7 repelling beads joined by 8 springs

Classical beads a to g move in three dimensions. Each of the springs ab, ac, bc, bf, bg, cd, de, ef has the energy r²/2, and each of the 21 pairs of beads adds 1/r², r being their distance. Springs can cross. Enclose the lowest energy E₀.

Bounds are rounded outwards (lower ones down, upper ones up), the best c down, and energies in other dimensions up. Gaps come from the printed bounds.

For any w > 0, 1/r² ≥ m(w) − wr²/2 with m = √(2w), and equality at w = 2/r⁴. Giving each pair a weight w leaves Σ m(w) plus a quadratic form in the positions, with the matrix Ω = L − L(w), where L is the springs' graph Laplacian and L(w) that of the weights. So Ω ⪰ 0 proves E₀ ≥ Σ m(w).

Equal weights. The degrees are 2, 4, 3, 2, 2, 2, 1, and det(λ − L) = λ(λ⁶ − 16λ⁵ + 99λ⁴ − 300λ³ + 465λ² − 348λ + 98). Its lowest nonzero root, 0.7301, must cover the eigenvalue 7w of L(w), so w = 0.1043 and E₀ ≥ 9.59.

Paths. There are 8, 10, 3 pairs at graph distances D = 1, 2, 3. Try w = c/D⁴. By Cauchy–Schwarz a pair's r² is at most D times the sum of r² along a shortest path, so it loads each spring there by c/D³, shared equally among such paths. The loads, divided by c, are
bf: 1 + 4/8 + (3/2)/27 = 1.5556
bg: 1 + 3/8 + 2/27 = 1.4491
cd: 1 + 3/8 + (3/2)/27 = 1.4306
bc: 1 + 3/8 + 1/27 = 1.412
ef: 1 + 2/8 + (3/2)/27 = 1.3056
ab de: 1 + 2/8 + (1/2)/27 = 1.2685
ac: 1 + 1/8 + (1/2)/27 = 1.1435
Loads up to 1 keep Ω ⪰ 0, so c ≈ 0.643. The unrounded c gives m ≈ 1.1339, 0.2835, 0.1260 and E₀ ≥ 12.28. Testing Ω directly allows c = 0.751, for 13.27.

Free weights. E is convex in the Gram matrix of the beads, so its minimum in 6 dimensions is easy to find, and its unrounded distances give the best w, here rounded down.
pairs | D | r | w | m
ab | 1 | 1.289 | 0.724 | 1.2033
ac | 1 | 1.205 | 0.947 | 1.3762
bc | 1 | 1.342 | 0.615 | 1.1091
bf | 1 | 1.404 | 0.514 | 1.0139
bg | 1 | 1.341 | 0.617 | 1.1109
cd | 1 | 1.333 | 0.632 | 1.1243
de | 1 | 1.288 | 0.727 | 1.2058
ef | 1 | 1.299 | 0.701 | 1.1841
ad | 2 | 2.538 | 0.0481 | 0.3102
af | 2 | 2.579 | 0.0452 | 0.3007
ag | 2 | 2.109 | 0.101 | 0.4494
bd | 2 | 2.292 | 0.0724 | 0.3805
be | 2 | 2.338 | 0.0668 | 0.3655
ce | 2 | 2.107 | 0.101 | 0.4494
cf | 2 | 1.977 | 0.13 | 0.5099
cg | 2 | 2.647 | 0.0407 | 0.2853
df | 2 | 2.029 | 0.118 | 0.4858
fg | 2 | 2.206 | 0.0845 | 0.4111
ae | 3 | 3.151 | 0.0202 | 0.2010
dg | 3 | 3.615 | 0.0117 | 0.1530
eg | 3 | 3.429 | 0.0144 | 0.1697
Ω has the diagonal 0.115, 1.391, 0.534, 0.391, 0.37, 0.407, 0.131, and exact elimination finds only the positive pivots 0.115, 0.726, 0.147, 0.01, 0.02, 0.002. So E₀ ≥ 13.799. Weights of 14 digits (<0.01 s) give 13.809614, and with the best of 150 descents in 3D,
13.809614 ≤ E₀ ≤ 13.809615.

Relative to the upper bound, the gap is 31% with equal weights, 11% with paths, 3.9% with the best c and under 0.0001% with free weights. The relaxed optimum spans 2 dimensions (numerically), with Σx² = 9.74, 4.72 along its principal axes. In a ground state the form ½ Σ Ω_ij x_i·x_j of the 14-digit weights can't exceed their gap, 1×10⁻⁶. Past its lowest 3, the eigenvalues of that Ω exceed 0.021, so the squared distances from a plane sum to at most 0.0001. In 1D the best found is 18.994.